Eight impenetrable particles of unequal masses

Point particles of masses 2, 2, 1, 2, 2, 2, 1 and 6 keep that order in a hard box of length 1. H = −Σ(1/mᵢ)∂ᵢ², and ψ vanishes at every contact, so this is a billiard in an 8-simplex. Bound its ground energy E, in units of π².

Bounds are rounded outwards (lower ones down, upper ones up). Percentages come from the printed bounds.

Equal masses m are free fermions with E = 204/m, and adding mass lowers E, so 34 ≤ E ≤ 204.

Let s₀, …, s₈ be the gaps. Their product φ is positive, and its local energy Hφ/φ, whose minimum is a lower bound (Barta), is 1/(s₀s₁) + 1/(s₁s₂) + 2/(s₂s₃) + 1/(s₃s₄) + 1/(s₄s₅) + 1/(s₅s₆) + 2/(s₆s₇) + 1/(3s₇s₈). Apply AM–GM with the weights (7, 4, 8, 5, 6, 5, 8, 4)/47. The resulting monomial is least at s = (7, 11, 12, 13, 11, 11, 13, 12, 4)/94, so π²E ≥ 8×47³/(4⁴·7⁷·8²⁰·10¹⁰·11³³·12³⁰·13²⁶·14⁷·24⁴)^(1/47), or E ≥ 67.06.

Dropping the kinetic energy of every (k + 1)-th particle turns it into a wall that may stand anywhere. A block between walls costs e/length², and by Hölder the blocks together cost at least (Σ∛e)³. Unequal blocks are triangles and tetrahedra, certified by finite elements. Their e and all cube roots are rounded down.

k | frozen particles | blocks' masses and e | cost
1 | 1, 3, 5, 7 | (2) 1/2; (2) 1/2; (2) 1/2; (6) 1/6 | (0.793 + 0.793 + 0.793 + 0.550)³ ≥ 25.12
1 | 2, 4, 6, 8 | (2) 1/2; (1) 1; (2) 1/2; (1) 1 | (0.793 + 1 + 0.793 + 1)³ ≥ 46.11
2 | 1, 4, 7 | (2, 1) 3.643; (2, 2) 5/2; (6) 1/6 | (1.538 + 1.357 + 0.550)³ ≥ 40.88
2 | 2, 5, 8 | (2) 1/2; (1, 2) 3.643; (2, 1) 3.643 | (0.793 + 1.538 + 1.538)³ ≥ 57.91
2 | 3, 6 | (2, 2) 5/2; (2, 2) 5/2; (1, 6) 2.475 | (1.357 + 1.357 + 1.352)³ ≥ 67.22
3 | 1, 5 | (2, 1, 2) 8.892; (2, 1, 6) 6.729 | (2.071 + 1.887)³ ≥ 62.00
3 | 2, 6 | (2) 1/2; (1, 2, 2) 9.163; (1, 6) 2.475 | (0.793 + 2.092 + 1.352)³ ≥ 76.06
3 | 3, 7 | (2, 2) 5/2; (2, 2, 2) 7; (6) 1/6 | (1.357 + 1.912 + 0.550)³ ≥ 55.69
3 | 4, 8 | (2, 2, 1) 9.163; (2, 2, 1) 9.163 | (2.092 + 2.092)³ ≥ 73.24

Each particle moves in k of its k + 1 rows, so E ≥ 25.12 + 46.11 ≥ 71.23, E ≥ (40.88 + 57.91 + 67.22)/2 ≥ 83.00 and E ≥ (62.00 + 76.06 + 55.69 + 73.24)/3 ≥ 88.99. From above, try Πsᵃ, with a power a for each gap.

gap | adjacent Σ1/m | a | Σ(1/m)/(2a − 1) | mean s
s₀ | 1/2 | 5/4 | 1/3 | 3.5/36 = 0.097
s₁ | 1/2 + 1/2 = 1 | 3/2 | 1/2 | 4/36 = 0.111
s₂ | 1/2 + 1 = 3/2 | 7/4 | 3/5 | 4.5/36 = 0.125
s₃ | 1 + 1/2 = 3/2 | 7/4 | 3/5 | 4.5/36 = 0.125
s₄ | 1/2 + 1/2 = 1 | 3/2 | 1/2 | 4/36 = 0.111
s₅ | 1/2 + 1/2 = 1 | 3/2 | 1/2 | 4/36 = 0.111
s₆ | 1/2 + 1 = 3/2 | 7/4 | 3/5 | 4.5/36 = 0.125
s₇ | 1 + 1/6 = 7/6 | 3/2 | 7/12 | 4/36 = 0.111
s₈ | 1/6 | 1 | 1/6 | 3/36 = 0.083

With Σ(2a + 1) = 36 and the fourth column's sum, Dirichlet's integral gives π²E ≤ 35×34×(263/60)/4. A polynomial factor improves on it:

degree | terms | E ≤ | excess over 88.99 | time
0 | 1 | 132.2 | 49% | 7 ms
1 | 9 | 129.4 | 45% | 8 ms
2 | 45 | 120.9 | 36% | 10 ms
3 | 165 | 118.1 | 33% | 50 ms

So 88.99 ≤ E ≤ 118.1, where the lower bound is that of k = 3. The last trial state has the mean gaps (0.089, 0.112, 0.130, 0.130, 0.114, 0.113, 0.129, 0.117, 0.066).